Two-dimensional H⁻ in a trap: a lower bound from the local energy, built term by term

Electrons 1 and 2 move in the xy plane around a fixed nucleus of charge 1. Their distances from it are a and b, and from each other u, and ∇ acts on the coordinates of both. A harmonic trap of frequency 8 pulls both towards the nucleus. E is the ground-state energy. In atomic units
  H = −∇²/2 + V, with V = −1/a − 1/b + 1/u + 32a² + 32b².
A large variational calculation gives E ≈ 8.3870 (computed). The task is to prove a lower bound without a basis set.

The configurations are |a − b| ≤ u ≤ a + b. The cosines of the triangle's angles at 1, 2 and the nucleus are c₁ = (a² + u² − b²)/(2au), c₂ = (b² + u² − a²)/(2bu) and c = (a² + b² − u²)/(2ab). The lowest state is unique and has no nodes, so it is a function of a, b and u that is symmetric in a and b. With Δ = ∇²,
  |∇a|² = 1, |∇b|² = 1, |∇u|² = 2, ∇a·∇b = 0, ∇a·∇u = c₁, ∇b·∇u = c₂, Δa = 1/a, Δb = 1/b, Δu = 2/u.

The local energy of φ = exp(−S) is
  W = Hφ/φ = V + ΔS/2 − |∇S|²/2.
For any state ψ of this form, integration by parts gives ⟨ψ|H − W|ψ⟩ = ∫|∇ψ − ψ∇φ/φ|²/2 ≥ 0, so E ≥ inf W (Barta's inequality). Here S must be finite inside the region. It may have cusps, but no kink across a surface, which would add a delta function to W. W is concave in the coefficients of S, so optimizing them is a convex problem with one constraint for each configuration, and only a few constraints are active. Adding a multiple of f to S changes W at the rate Δf/2 − ∇S·∇f. It can raise the best bound by at most its coefficient times the sum of these rates, weighted by the active constraints' Lagrange multipliers. Limits are for ε → 0⁺. Where W diverges, the constraint is that its leading coefficient is not negative, and the rates are those of that coefficient. The rates use the printed coefficients. Multipliers and optimized values are only computed. The multipliers add up to 1, apart from those where W diverges, and negligible ones are left out. “Proved” means that W ≥ the bound, with its denominators cleared, was verified rigorously for all configurations by Bernstein subdivision. Proved bounds are rounded down, and the gaps and their percentages come from the bounds and E as printed.

Start with S = α(a + b) + βu + γ(a² + b²), for which
  W = (α − 2)/(2a) + (α − 2)/(2b) + (β + 1)/u + 4γ − β² + 32a² + 32b² − (α + 2γa)²/2 − (α + 2γb)²/2 − βc₁(α + 2γa) − βc₂(α + 2γb).
With γ = 2.5, β = −0.4 and α = 2, E ≥ 6.69 is proved, which leaves a gap of 1.7 to the computed E.
At the optimum, the active constraints are:
  (1) a = 0.304, b = 0.304, u = 0.346 (69° apart as seen from the nucleus): multiplier 0.9
  (2) a = 0.405, b = 0.125, u = 0.28 (in line on the same side of the nucleus): multiplier 0.1
  (3) a = 0.2 + ε, b = ε, u = 0.2 (electron 2 at the nucleus, in line on the same side of the nucleus): εW → α/2 − 1, multiplier 6.3
Constraint (1) lies on a = b, where
  W = −β²(4b² − u²)/(4b²) + (α − 2)/b + (β + 1)/u + 4γ + 64b² − (α + 0.5βu/b + 2γb)².

Each new term comes from a scan of simple ones, with constants sized from the variational wave function. Every candidate in turn is added, with all the coefficients roughly optimized, and one is picked by how much of the gap it closes, with a penalty for a long Δf. The other candidates shown are sampled afterwards, favouring those that gain, but leaving out any that beat it or nearly tie. Pairs of the candidates shown are tried too, though some may be skipped. A pair is kept only if it looks clearly better than those tried that include the term picked and have no tiny coefficient. The search also tries dropping a term that it added earlier, or changing any constant in it. These tries are reported only when they are adopted.

Round 1. About 130 candidates are tried for a term δf, including these:
  f = u², Δf = 8.
  f = (a − b)², Δf = 8 − 2a/b − 2b/a.
  f = b²/(0.5 + a + u) + a²/(0.5 + b + u).
  f = ln(0.5 + u²), Δf = 16/(1 + 2u²)².
  f = ln(0.1 + a + b − u), Δf = 1/(a(0.1 + a + b − u)) + 1/(b(0.1 + a + b − u)) − 2/(u(0.1 + a + b − u)) − 2(2 − c₁ − c₂)/(0.1 + a + b − u)².
  f = abu/(3 + a + b + u)².
One more from the sample is left out, because its weighted sum of rates is unreliable.
With all the coefficients optimized again:
  f | rates at (1), (2), (3) | weighted sum | best δ | bound
  u² | 1.8, 3.7, 0 | 2.0 | 0.27 | 7.07
  (a − b)² | 2, 0.12, −0.2 | 0.55 | no gain (meaning under about 1% of what is left to gain)
  b²/(0.5 + a + u) + a²/(0.5 + b + u) | 0.25, −1.3, −0.041 | −0.16 | no gain
  ln(0.5 + u²) | 1.6, 5.4, 0 | 2.0 | 0.36 | 7.16
  ln(0.1 + a + b − u) | −15, −29, 5 | 15 | 0.0024 | 6.73
  abu/(3 + a + b + u)² | −0.016, −0.013, 0.0017 | −0.0050 | no gain
Keep ln(0.5 + u²), so that S = α(a + b) + βu + γ(a² + b²) + δ ln(0.5 + u²).
With δ = 0.36, γ = 2.6, β = −0.88 and α = 2, E ≥ 7.13 is proved, which leaves a gap of 1.3.
At the optimum, the active constraints are:
  (1) a = 0.326, b = 0.321, u = 0.571 (124° apart as seen from the nucleus): multiplier 0.6
  (2) a = 0.36, b = 0.18, u = 0.18 (in line on the same side of the nucleus): multiplier 0.4
  (3) a = 0.2 + ε, b = ε, u = 0.2 (electron 2 at the nucleus, in line on the same side of the nucleus): εW → α/2 − 1, multiplier 6.3
Constraint (2) lies on a = b + ℓ, u = ℓ for some ℓ, where
  W = (α − 2)/(2b) + (β + 1)/ℓ + 32(b + ℓ)² + 4γ + 32b² + 4δ/(0.5 + ℓ²) − 4δℓ²/(0.5 + ℓ²)² + (α − 2)/(2(b + ℓ)) − (α + β + 2γ(b + ℓ) + 2δℓ/(0.5 + ℓ²))²/2 − (α − β + 2γb − 2δℓ/(0.5 + ℓ²))²/2.

Round 2. About 130 candidates are tried for a term ηf, including these:
  f = ab/(2 + a + b)², Δf = a/(b(2 + a + b)²) + b/(a(2 + a + b)²) − 6a/(2 + a + b)³ − 6b/(2 + a + b)³ + 12ab/(2 + a + b)⁴.
  f = (a − u)²/(2 + a + u)³ + (b − u)²/(2 + b + u)³.
  f = a²/(1 + a) + b²/(1 + b), Δf = 4/(1 + a) − 5a/(1 + a)² + 2a²/(1 + a)³ + 4/(1 + b) − 5b/(1 + b)² + 2b²/(1 + b)³.
  f = abu/(3 + a + b + u)³.
  f = ln(1 + a² + b² + u²), Δf = 4(4 + 3a² + 3b²)/(1 + a² + b² + u²)².
  f = u²/(a + b), Δf = 8/(a + b) − u²/(a(a + b)²) − u²/(b(a + b)²) − 4u(c₁ + c₂)/(a + b)² + 4u²/(a + b)³.
With all the coefficients optimized again:
  f | rates at (1), (2), (3) | weighted sum | best η | bound
  ab/(2 + a + b)² | −0.182, −0.132, 0.0207 | −0.032 | no gain
  (a − u)²/(2 + a + u)³ + (b − u)²/(2 + b + u)³ | 0.0179, 0.297, −0.0213 | −0.0047 | no gain
  a²/(1 + a) + b²/(1 + b) | −0.68, −0.066, 0 | −0.43 | −1.9 | 7.57
  abu/(3 + a + b + u)³ | −0.011, −0.0015, 0.00051 | −0.0040 | no gain
  ln(1 + a² + b² + u²) | −3.2, 3.4, 0 | −0.56 | −1.3 | 7.42
  u²/(a + b) | −3.5, 8.3, −0.5 | −1.9 | −0.017 | 7.18
Keep a²/(1 + a) + b²/(1 + b), so that S = α(a + b) + βu + γ(a² + b²) + δ ln(0.5 + u²) + η(a²/(1 + a) + b²/(1 + b)).
With η = −2, δ = 0.47, γ = 3.76, β = −0.96 and α = 2.06, E ≥ 7.55 is proved, which leaves a gap of 0.84.
At the optimum, the active constraints are:
  (1) a = 0.479, b = 0.068, u = 0.411 (in line on the same side of the nucleus): multiplier 0.56
  (2) a = 0.32, b = 0.306, u = 0.626 (in line on opposite sides of the nucleus): multiplier 0.34
  (3) a = 0.185, b = 0.094, u = 0.091 (in line on the same side of the nucleus): multiplier 0.1

Round 3. About 120 candidates are tried for a term ζf, including these:
  f = (b − u)²/(0.1 + a) + (a − u)²/(0.1 + b).
  f = ab/(0.3 + a + b + u), Δf = a/(b(0.3 + a + b + u)) + b/(a(0.3 + a + b + u)) − a(3 + 2c₂)/(0.3 + a + b + u)² − 2ab/(u(0.3 + a + b + u)²) − b(3 + 2c₁)/(0.3 + a + b + u)² + 4ab(2 + c₁ + c₂)/(0.3 + a + b + u)³.
  f = (a − b)²/(0.5 + u)², Δf = 2(a − b)/(a(0.5 + u)²) − 2(a − b)/(b(0.5 + u)²) + 4/(0.5 + u)² − 4(a − b)²/(u(0.5 + u)³) + 8(a − b)(c₂ − c₁)/(0.5 + u)³ + 12(a − b)²/(0.5 + u)⁴.
  f = au + bu, Δf = 2a/u + u/a + 2b/u + u/b + 2c₁ + 2c₂.
  f = u²/(0.2 + a + b), Δf = 8/(0.2 + a + b) − u²/(a(0.2 + a + b)²) − u²/(b(0.2 + a + b)²) − 4u(c₁ + c₂)/(0.2 + a + b)² + 4u²/(0.2 + a + b)³.
  f = (a − b)²/(0.1 + u), Δf = 2(a − b)/(a(0.1 + u)) − 2(a − b)/(b(0.1 + u)) + 4/(0.1 + u) − 2(a − b)²/(u(0.1 + u)²) + 4(a − b)(c₂ − c₁)/(0.1 + u)² + 4(a − b)²/(0.1 + u)³.
With all the coefficients optimized again:
  f | rates at (1), (2), (3) | weighted sum | best ζ | bound
  (b − u)²/(0.1 + a) + (a − u)²/(0.1 + b) | 1.9, −7.7, 7.1 | −0.84 | no gain
  ab/(0.3 + a + b + u) | 1.5, −0.65, −0.099 | 0.61 | 0.32 | 7.72
  (a − b)²/(0.5 + u)² | −8.6, 1.6, 0.87 | −4.2 | −0.097 | 7.90
  au + bu | 1.13, −3.20, 3.63 | −0.092 | no gain
  u²/(0.2 + a + b) | 4.1, −5.4, 8.8 | 1.3 | 0.11 | 7.68
  (a − b)²/(0.1 + u) | −13, 2.8, −1.3 | −6.5 | −0.066 | 7.91
Keep (a − b)²/(0.1 + u), so that S = α(a + b) + βu + γ(a² + b²) + δ ln(0.5 + u²) + η(a²/(1 + a) + b²/(1 + b)) + ζ(a − b)²/(0.1 + u).
With ζ = −0.07, η = −2.1, δ = 0.34, γ = 4, β = −0.86 and α = 2, E ≥ 7.9 is proved, which leaves a gap of 0.49.
At the optimum, the active constraints are:
  (1) a = 0.326, b = 0.326, u = 0.547 (114° apart as seen from the nucleus): multiplier 0.63
  (2) a = 0.269, b = 0.097, u = 0.172 (in line on the same side of the nucleus): multiplier 0.36
  (3) a = 0.5, b = 0.1, u = 0.4 (in line on the same side of the nucleus): multiplier 0.01
  (4) a = ε + ε², b = ε², u = ε (both at the nucleus, in line on the same side of the nucleus): ε²W → α/2 − 1, multiplier 3.8
  (5) a = 2/ε, b = 1/ε, u = 1/ε (both far away, in line on the same side of the nucleus): ε²W → 160 − 10γ², multiplier 0.0056

Round 4. Try other constants in the term a²/(1 + a) + b²/(1 + b), written as a²/(k + a) + b²/(k + b):
  k = 0.2: 7.85
  k = 0.5: 8.01
Keep k = 0.5, so that S = α(a + b) + βu + γ(a² + b²) + δ ln(0.5 + u²) + η(a²/(0.5 + a) + b²/(0.5 + b)) + ζ(a − b)²/(0.1 + u).
With ζ = −0.094, η = −1.15, δ = 0.33, γ = 3.67, β = −0.82 and α = 2, E ≥ 7.99 is proved, which leaves a gap of 0.40.
At the optimum, the active constraints are:
  (1) a = 0.48, b = 0.122, u = 0.465 (76° apart as seen from the nucleus): multiplier 0.57
  (2) a = 0.35, b = 0.34, u = 0.54 (103° apart as seen from the nucleus): multiplier 0.24
  (3) a = 0.151, b = 0.073, u = 0.112 (45° apart as seen from the nucleus): multiplier 0.19
  (4) a = ε + ε², b = ε², u = ε (both at the nucleus, in line on the same side of the nucleus): ε²W → α/2 − 1, multiplier 1.7

Round 5. About 120 candidates are tried for a term κf, including these:
  f = (a − u)²/(0.2 + a + u) + (b − u)²/(0.2 + b + u).
  f = b²/(0.2 + a + u)² + a²/(0.2 + b + u)².
  f = b/(0.2 + a + u) + a/(0.2 + b + u).
  f = 1/(1 + a + b + u), Δf = −1/(a(1 + a + b + u)²) − 1/(b(1 + a + b + u)²) − 2/(u(1 + a + b + u)²) + 4(2 + c₁ + c₂)/(1 + a + b + u)³.
  f = ab/(0.2 + a + b)², Δf = a/(b(0.2 + a + b)²) + b/(a(0.2 + a + b)²) − 6a/(0.2 + a + b)³ − 6b/(0.2 + a + b)³ + 12ab/(0.2 + a + b)⁴.
  f = u²/(1 + u), Δf = 8/(1 + u) − 10u/(1 + u)² + 4u²/(1 + u)³.
With all the coefficients optimized again:
  f | rates at (1), (2), (3), (4) | weighted sum | best κ | bound
  (a − u)²/(0.2 + a + u) + (b − u)²/(0.2 + b + u) | 1.7, 1.7, 11, 0 | 3.5 | 0.023 | 8.07
  b²/(0.2 + a + u)² + a²/(0.2 + b + u)² | −0.35, 2.0, 6.2, 0 | 1.5 | 0.033 | 8.04
  b/(0.2 + a + u) + a/(0.2 + b + u) | −0.43, 0.52, 1.4, 2.5 | 4.4 | 0.098 | 8.13
  1/(1 + a + b + u) | 1.4, 2.1, −5.9, −0.5 | −0.67 | −0.17 | 8.08
  ab/(0.2 + a + b)² | −0.59, −1.2, −1.3, 0 | −0.87 | −0.15 | 8.07
  u²/(1 + u) | −0.20, −1.4, 3.1, 0 | 0.14 | 0.60 | 8.08
Keep b/(0.2 + a + u) + a/(0.2 + b + u), so that S = α(a + b) + βu + γ(a² + b²) + δ ln(0.5 + u²) + η(a²/(0.5 + a) + b²/(0.5 + b)) + ζ(a − b)²/(0.1 + u) + κ(b/(0.2 + a + u) + a/(0.2 + b + u)).
With κ = 0.1, ζ = −0.18, η = −1, δ = 0.27, γ = 3.76, β = −0.67 and α = 1.762, E ≥ 8.12 is proved, which leaves a gap of 0.27.
At the optimum, the active constraints are:
  (1) a = 0.445, b = 0.445, u = 0.56 (78° apart as seen from the nucleus): multiplier 0.344
  (2) a = 0.3645, b = 0.1225, u = 0.487 (in line on opposite sides of the nucleus): multiplier 0.31
  (3) a = 0.249, b = 0.042, u = 0.207 (in line on the same side of the nucleus): multiplier 0.19
  (4) a = 0.116, b = 0.116, u = 0.132 (69° apart as seen from the nucleus): multiplier 0.09
  (5) a = 0.185, b = 0.185, u = 0.094 (29° apart as seen from the nucleus): multiplier 0.06
  (6) a = 0.1, b = 0.1, u = 0.2 (in line on opposite sides of the nucleus): multiplier 0.006

Round 6. About 70 candidates are tried for a term νf, including these:
  f = ln(0.1 + a) + ln(0.1 + b), Δf = 1/(a(0.1 + a)) − 1/(0.1 + a)² + 1/(b(0.1 + b)) − 1/(0.1 + b)².
  f = u²/(0.5 + u), Δf = 8/(0.5 + u) − 10u/(0.5 + u)² + 4u²/(0.5 + u)³.
  f = au/(0.3 + a + b + u) + bu/(0.3 + a + b + u).
One more from the sample is left out, because its weighted sum of rates is unreliable.
With all the coefficients optimized again:
  f | rates at (1), (2), (3), (4), (5), (6) | weighted sum | best ν | bound
  ln(0.1 + a) + ln(0.1 + b) | −15, −8.3, 34, −0.87, −12, 6.8 | −2.0 | −0.031 | 8.161
  u²/(0.5 + u) | −2.0, −2.1, 3.9, 4.3, 5.5, 2.1 | 0.13 | 0.65 | 8.199
  au/(0.3 + a + b + u) + bu/(0.3 + a + b + u) | −2.3, −0.79, 1.7, 2.1, 3.6, 2.1 | −0.30 | −0.064 | 8.141
Keep u²/(0.5 + u), so that S = α(a + b) + βu + γ(a² + b²) + δ ln(0.5 + u²) + η(a²/(0.5 + a) + b²/(0.5 + b)) + ζ(a − b)²/(0.1 + u) + κ(b/(0.2 + a + u) + a/(0.2 + b + u)) + νu²/(0.5 + u).
With ν = 0.6, κ = 0.06, ζ = −0.156, η = −1, δ = 0.04, γ = 3.72, β = −0.84 and α = 1.815, E ≥ 8.192 is proved, which leaves a gap of 0.20.
At the optimum, the active constraints are:
  (1) a = 0.351, b = 0.072, u = 0.356 (88° apart as seen from the nucleus): multiplier 0.54
  (2) a = 0.42, b = 0.42, u = 0.56 (84° apart as seen from the nucleus): multiplier 0.37
  (3) a = 0.084, b = 0.084, u = 0.098 (71° apart as seen from the nucleus): multiplier 0.07
  (4) a = 0.18, b = 0.18, u = 0.022 (7° apart as seen from the nucleus): multiplier 0.02

Round 7. The term ln(0.5 + u²) now adds little, as the others alone can reach 8.198.
Drop it, so that S = α(a + b) + βu + γ(a² + b²) + η(a²/(0.5 + a) + b²/(0.5 + b)) + ζ(a − b)²/(0.1 + u) + κ(b/(0.2 + a + u) + a/(0.2 + b + u)) + νu²/(0.5 + u).
With ν = 0.7, κ = 0.054, ζ = −0.154, η = −1, γ = 3.73, β = −0.86 and α = 1.813, E ≥ 8.192 is proved, which leaves a gap of 0.20.
At the optimum, the active constraints are:
  (1) a = 0.346, b = 0.074, u = 0.352 (89° apart as seen from the nucleus): multiplier 0.551
  (2) a = 0.42, b = 0.42, u = 0.55 (82° apart as seen from the nucleus): multiplier 0.37
  (3) a = 0.078, b = 0.078, u = 0.094 (74° apart as seen from the nucleus): multiplier 0.07
  (4) a = 0.185, b = 0.185, u = 0.013 (4° apart as seen from the nucleus): multiplier 0.009

Round 8. About 70 candidates are tried for a term δf, including these:
  f = ln(0.1 + a) + ln(0.1 + b).
  f = (a − b)²/(0.5 + a + b), Δf = 2(a − b)/(a(0.5 + a + b)) − 2(a − b)/(b(0.5 + a + b)) + 4/(0.5 + a + b) − (a − b)²/(a(0.5 + a + b)²) − (a − b)²/(b(0.5 + a + b)²) + 4(a − b)²/(0.5 + a + b)³.
  f = ln(0.5 + a + b − u), Δf = 1/(a(0.5 + a + b − u)) + 1/(b(0.5 + a + b − u)) − 2/(u(0.5 + a + b − u)) − 2(2 − c₁ − c₂)/(0.5 + a + b − u)².
  f = ln(0.1 + a + b − u).
  f = au/(0.3 + a + b + u) + bu/(0.3 + a + b + u).
  f = ab, Δf = a/b + b/a.
With all the coefficients optimized again:
  f | rates at (1), (2), (3), (4) | weighted sum | best δ | bound
  ln(0.1 + a) + ln(0.1 + b) | 2.8, −15, 20, −13 | −2.7 | −0.024 | 8.241
  (a − b)²/(0.5 + a + b) | −1.6, 1.5, 3.0, 2.3 | −0.096 | no gain
  ln(0.5 + a + b − u) | 2.8, −4.4, −2.8, −95 | −1.1 | −0.021 | 8.213
  ln(0.1 + a + b − u) | −11, −11, −31, −180 | −14 | −0.0015 | 8.212
  au/(0.3 + a + b + u) + bu/(0.3 + a + b + u) | 0.167, −2.17, 3.43, 40.2 | −0.11 | −0.042 | 8.201
  ab | 1.43, −2.39, 0.715, −0.0231 | −0.047 | no gain
Keep ln(0.1 + a) + ln(0.1 + b), so that S = α(a + b) + βu + γ(a² + b²) + η(a²/(0.5 + a) + b²/(0.5 + b)) + ζ(a − b)²/(0.1 + u) + κ(b/(0.2 + a + u) + a/(0.2 + b + u)) + νu²/(0.5 + u) + δ(ln(0.1 + a) + ln(0.1 + b)).
With δ = −0.024, ν = 0.7, κ = 0.05, ζ = −0.146, η = −1.32, γ = 3.809, β = −0.8719 and α = 2.0262, E ≥ 8.236 is proved, which leaves a gap of 0.15.

So far, S = 2.0262(a + b) − 0.8719u + 3.809(a² + b²) − 1.32(a²/(0.5 + a) + b²/(0.5 + b)) − 0.146(a − b)²/(0.1 + u) + 0.05(b/(0.2 + a + u) + a/(0.2 + b + u)) + 0.7u²/(0.5 + u) − 0.024(ln(0.1 + a) + ln(0.1 + b))
gives E ≥ 8.236. The gap is 8.9% of the first one. Optimized, all the terms give 8.241, and leaving out one that was added earlier would give:
  without a²/(0.5 + a) + b²/(0.5 + b): 7.99
  without (a − b)²/(0.1 + u): 7.60
  without b/(0.2 + a + u) + a/(0.2 + b + u): 8.08
  without u²/(0.5 + u): 7.66

The search went further. Those steps are left out, as each gained little or was not proved, but they did lead to a better bound. The best one proved is E ≥ 8.258, which leaves a gap of 0.13, and comes from
  S = 2.098(a + b) − 0.872u + 3.817(a² + b²) − 1.41(a²/(0.5 + a) + b²/(0.5 + b)) − 0.138(a − b)²/(0.1 + u) + 0.048(b/(0.2 + a + u) + a/(0.2 + b + u)) + 0.66u²/(0.5 + u) − 0.03(ln(0.1 + a) + ln(0.1 + b)) + 0.034u².